Ground-space overlaps and the gap of a 5-state chain with a matrix-product ground state

On an infinite chain with the states |0⟩, |1⟩, |2⟩, |3⟩, |4⟩, Ω has amplitudes ⋯A(s₁)A(s₂)⋯, where
A(0) = [[1,0,0], [0,−1,0], [0,0,−2]]
A(1) = [[0,1,0], [0,0,1], [1,0,0]]
A(2) = [[0,0,1], [1,0,0], [0,−1,0]]
A(3) = [[2,0,0], [0,−1,0], [0,0,1]]
A(4) = [[0,0,1], [2,0,0], [0,1,0]]
In H = Σhᵢ, each h projects 2 adjacent sites on the kernel of their density matrix in Ω. Bound the bulk gap Δ.

All bounds are rounded outwards (lower ones down, upper ones up). Percentages come from the printed bounds.

The entries of A(s₁)A(s₂) give the 2-site states that occur in Ω:
(1,1): |00⟩ + 2|03⟩ + |12⟩ + 2|14⟩ + |21⟩ + 2|30⟩ + 4|33⟩ + |41⟩
(1,2): |01⟩ − |10⟩ − |13⟩ − |22⟩ + |24⟩ + 2|31⟩ − |42⟩ + |44⟩
(1,3): |02⟩ + |04⟩ + |11⟩ − 2|20⟩ + |23⟩ + 2|32⟩ + 2|34⟩ − 2|40⟩ + |43⟩
(2,1): −|02⟩ − 2|04⟩ + |11⟩ + |20⟩ + 2|23⟩ − |32⟩ − 2|34⟩ + 2|40⟩ + 4|43⟩
(2,2): |00⟩ + |03⟩ − |12⟩ + |14⟩ + |21⟩ + |30⟩ + |33⟩ + 2|41⟩
(2,3): −|01⟩ − 2|10⟩ + |13⟩ + |22⟩ + |24⟩ − |31⟩ + 2|42⟩ + 2|44⟩
(3,1): −2|01⟩ + |10⟩ + 2|13⟩ − |22⟩ − 2|24⟩ + |31⟩ + |42⟩ + 2|44⟩
(3,2): 2|02⟩ − 2|04⟩ + |11⟩ + |20⟩ + |23⟩ − |32⟩ + |34⟩ − |40⟩ − |43⟩
(3,3): 4|00⟩ − 2|03⟩ + |12⟩ + |14⟩ − |21⟩ − 2|30⟩ + |33⟩ + |41⟩
They span 9 of 25 dimensions. Products of length 2 span all 3×3 matrices and 3 sites have exactly 9 zero-energy states. So on any longer stretch those differ only by their end indices, and Ω is the infinite chain's only one.

Lower bounds. Let εₘ be the least nonzero level of m consecutive terms with open ends. Terms more than 1 apart commute, so their products are ≥ 0, and ‖h‖ ≤ 1. Squaring the block and adding its translates, as Knabe did, then gives Δ ≥ (mεₘ − 1)/(m − 1), which no length below makes positive. A semidefinite program also finds a γ for which H² − γH splits into positive m-term pieces and positive distant products, so Δ ≥ γ.
m | largest matrix | εₘ ≥ | unknowns in the program | γ | seconds
2 | 42 | 0.1467 | 51 | fails (≈ −0.31) | 0.06
3 | 209 | 0.1296 | 2301 | 0.0763 | 7

The transfer map E(X) = ΣA(s)XA(s)ᵀ is [[5,1,2], [5,2,1], [1,2,5]] on X₁₁,X₂₂,X₃₃ and [[−3,1,3], [1,1,1], [1,0,0]] on X₁₂,X₂₃,X₃₁ (likewise transposed). From (x − 2)²(x − 8)(x³ + 2x² − 7x + 2)² = 0 its top eigenvalue is λ = 8, with left eigenvector L = diag(16, 7, 13) and right R = diag(1, 1, 1). The next in modulus is −3.92, so the correlation length is 1.40.

Inner products of n-site ground states are entries of Eⁿ, here block by block:
E²: [[32,11,21], [36,11,17], [20,15,29]]; [[13,−2,−8], [−1,2,4], [−3,1,3]]
E³: [[236,96,180], [252,92,168], [204,108,200]]; [[−49,11,37], [9,1,−1], [13,−2,−8]]
They fix δ = ‖G_XY G_YZ − G_XYZ‖, where G projects on the zero-energy states of adjacent stretches X, Y, Z. Following Fannes, Nachtergaele and Werner, cover the chain by blocks XY of m terms, s = |X| = |Z| sites apart. Each is at least εₘ(1 − G), and those projectors add up to an operator with gap at least 1 − 2δ. Averaging over the s placements gives Δ ≥ (s/m)εₘ(1 − 2δ):
2+1+2 sites: δ ≤ 0.7, no bound
2+2+2 sites: δ ≤ 0.307, Δ ≥ (2/3)·0.1296·0.386 ≥ 0.0333
Nachtergaele's martingale method instead sorts an excitation by the leftmost site Z at which it leaves the ground space. If YZ has n sites and m terms, X is infinite and δ√n < 1, then Δ ≥ εₘ(1 − δ√n)²/m:
∞+2+1 sites: δ ≤ 0.316, δ√3 ≤ 0.548, Δ ≥ 0.1467·0.452²/2 ≥ 0.0149
∞+3+1 sites: δ ≤ 0.158, δ√4 ≤ 0.316, Δ ≥ 0.1296·0.684²/3 ≥ 0.0202

One site has density matrix [[75,0,0,13,0], [0,36,0,0,0], [0,0,36,0,17], [13,0,0,84,0], [0,0,17,0,57]]/288. A single mode Σₓe^(ikx)(Oₓ − ⟨O⟩)Ω is orthogonal to Ω, so Δ is at most its energy f/S, where f and S are the Fourier sums over all x of ⟨O₀†HOₓ⟩ and of the connected Cₓ = ⟨O₀†Oₓ⟩. Cₓ and S come from unrounded values. The 9 best distinct bounds from the |s⟩⟨t|, with k the best multiple of π/2 or π/3 for each O:
O | ⟨O⟩ | C₀, C₁, C₂ | f | k | S | Δ ≤
|0⟩⟨0| | 25/96 | 0.193, 299/9216, 0.0134 | 0.2616 − 0.01040 cos k | 0 | 0.2979 | 0.844
|0⟩⟨3| | 13/288 | 0.290, 0.0513, 29/1296 | 0.4117 + 0.01537 cos k | 0 | 0.4605 | 0.928
|1⟩⟨3| | 0 | 7/24, −13/2304, 0.0159 | 0.35553 + 0.049851 cos k | π | 0.36047 | 0.849
|3⟩⟨0| | 13/288 | 0.258, 0.0513, 29/1296 | 0.316 + 0.0103 cos k | 0 | 0.429 | 0.761
|3⟩⟨1| | 0 | 1/8, −13/2304, 0.0159 | 0.1282 + 0.02031 cos k | π | 0.1938 | 0.557
|3⟩⟨3| | 7/24 | 119/576, 5/144, 13/1152 | 0.2539 + 0.02606 cos k | 0 | 533/1728 | 0.908
|3⟩⟨4| | 0 | 19/96, −37/2304, 5/288 | 0.2175 + 0.02476 cos k | π | 0.2922 | 0.660
|4⟩⟨1| | 0 | 1/8, 59/2304, 13/2304 | 0.13124 + 0.0093478 cos k | 0 | 0.19018 | 0.740
|4⟩⟨3| | 0 | 7/24, −37/2304, 5/288 | 0.2974 + 0.04815 cos k | π | 0.3860 | 0.646
Optimizing a plane wave of one tensor that replaces the A's on 1, 2, 3 sites (36, 180, 900 parameters, 9 s) gives Δ ≤ 0.123, 0.107, 0.105 at k = π.

So 0.0763 ≤ Δ ≤ 0.105, a width of 27% of the upper bound. Overlapping blocks reach 32% of the upper bound, and the martingale method 19%.